Barta's bound for the Heisenberg model on an 18-site fragment of the square lattice

For 18 spins 1/2, H = Σ Sᵢ·Sⱼ over 23 bonds: 1–2, 1–4, 2–3, 2–5, 3–6, 4–5, 5–6, 5–8, 6–9, 7–11, 8–9, 8–13, 9–10, 9–14, 10–11, 11–15, 12–13, 12–16, 13–14, 13–17, 14–18, 16–17, 17–18. Bound the lowest energy E with total Sᶻ = 1, and the step from E to the lowest energy with Sᶻ = 2.

Bounds are rounded outwards (lower ones down, upper ones up) unless marked “about”. Errors and the step's range come from the printed bounds.

Rotating the sublattice {1,3,5,9,11,13,16,18} by π about z (Marshall) makes every exchange element −1/2, so E ≥ min Hψ/ψ for any ψ > 0 on the 43,758 configurations with 8 spins down. By Lieb–Mattis the ground state has spin (10 − 8)/2 = 1, so E is its energy. If a counts antiparallel bonds, ψ = 1 has Hψ/ψ = 5.75 − a. As a is at most 23 and averages 23×2×8×10/(18×17) = 1840/153, −17.25 ≤ E ≤ −6.276.

Take ψ = tᵃ with t = 1.31. Exchanging an antiparallel bond's spins adds −½t^(the change in a) to the diagonal energy. The worst configuration at 11 of the 21 values of a:
a | configurations | down spins of the worst | Hψ/ψ
23 | 1 | {1,3,5,9,11,13,16,18} | −5.75 − ½(4t⁻² + 7t⁻³ + 3t⁻⁴ + 9t⁻⁵) ≥ −10.149
21 | 7 | {1,3,5,9,11,12,14,17} | −4.75 − ½(3t⁻¹ + 6t⁻² + 9t⁻³ + t⁻⁴ + 2t⁻⁵) ≥ −10.074
19 | 103 | {2,4,6,9,11,12,14,17} | −3.75 − ½(t³ + 1 + 4t⁻¹ + 6t⁻² + 7t⁻³) ≥ −10.206
17 | 708 | {1,2,6,9,11,12,14,17} | −2.75 − ½(t³ + t² + 2t + 1 + 4t⁻¹ + 4t⁻² + 4t⁻³) ≥ −10.124
15 | 3154 | {1,3,8,9,11,13,14,16} | −1.75 − ½(t⁵ + t³ + 2t + 3 + 4t⁻¹ + 3t⁻² + t⁻³) ≥ −10.237
13 | 6946 | {1,3,8,9,11,12,13,14} | −0.75 − ½(2t⁵ + t³ + t² + t + 2 + 3t⁻¹ + 2t⁻² + t⁻³) ≥ −10.196
11 | 7146 | {1,2,3,10…14} | 0.25 − ½(t⁵ + 3t³ + 3t² + 2t + 2) ≥ −9.936
9 | 3104 | {1,2,3,10,11,16,17,18} | 1.25 − ½(2t⁵ + t⁴ + 2t³ + 2t² + 2) ≥ −9.045
7 | 628 | {4,5,6,8,9,12,13,14} | 2.25 − ½(2t⁵ + t⁴ + 2t³ + 2t²) ≥ −7.045
5 | 73 | {5…11,15} | 3.25 − ½(2t⁵ + 2t³ + t²) ≥ −3.715
3 | 2 | {1…6,8,9} | 4.25 − ½(t⁵ + t³ + t²) ≥ 0.338
The other values of a give at least −10.220, so E ≥ −10.237. Raising t worsens the row a = 15, and lowering it a = 19. Numerically, those values of a hold 9.9% and 10% of the true state's weight.

For comparison, H is the sum of the stars of 2, 3 and 4 bonds around {1,3,5,9,11,13,16,18}, with the minima −(2 + 2)/4, −(3 + 2)/4 and −(4 + 2)/4, so E ≥ −4×1 − 1.25 − 3×1.5 = −9.75.

The eigenvector certifies −9.05887 ≤ E ≤ −9.05886. Barta's and Rayleigh's bounds, each optimized, with parameters counted after symmetry and errors relative to that upper end:
  tᵃ (1 parameter, 0.1 s): −10.219 (13%) and −8.345 (7.9%)
  a factor per bond and site (23 parameters, 0.9 s): −9.689 (7.0%) and −8.648 (4.5%)
  + pairs at distance 2 (41 parameters, 2 s): −9.469 (4.5%) and −8.923 (1.5%)
  + all pairs (76 parameters, 10 s): −9.336 (3.1%) and −9.040 (0.21%)
Rayleigh's best t is about 1.460, and at its unrounded value Barta's bound is about −14.2.

With 7 spins down, such functions give [−8.81, −8.376]. So by them alone the step lies between −8.81 + 9.04 = 0.23 and −8.376 + 9.336 = 0.96. That sector's eigenvector certifies [−8.41403, −8.41402], and the two eigenvectors narrow the difference to [0.64483, 0.64485].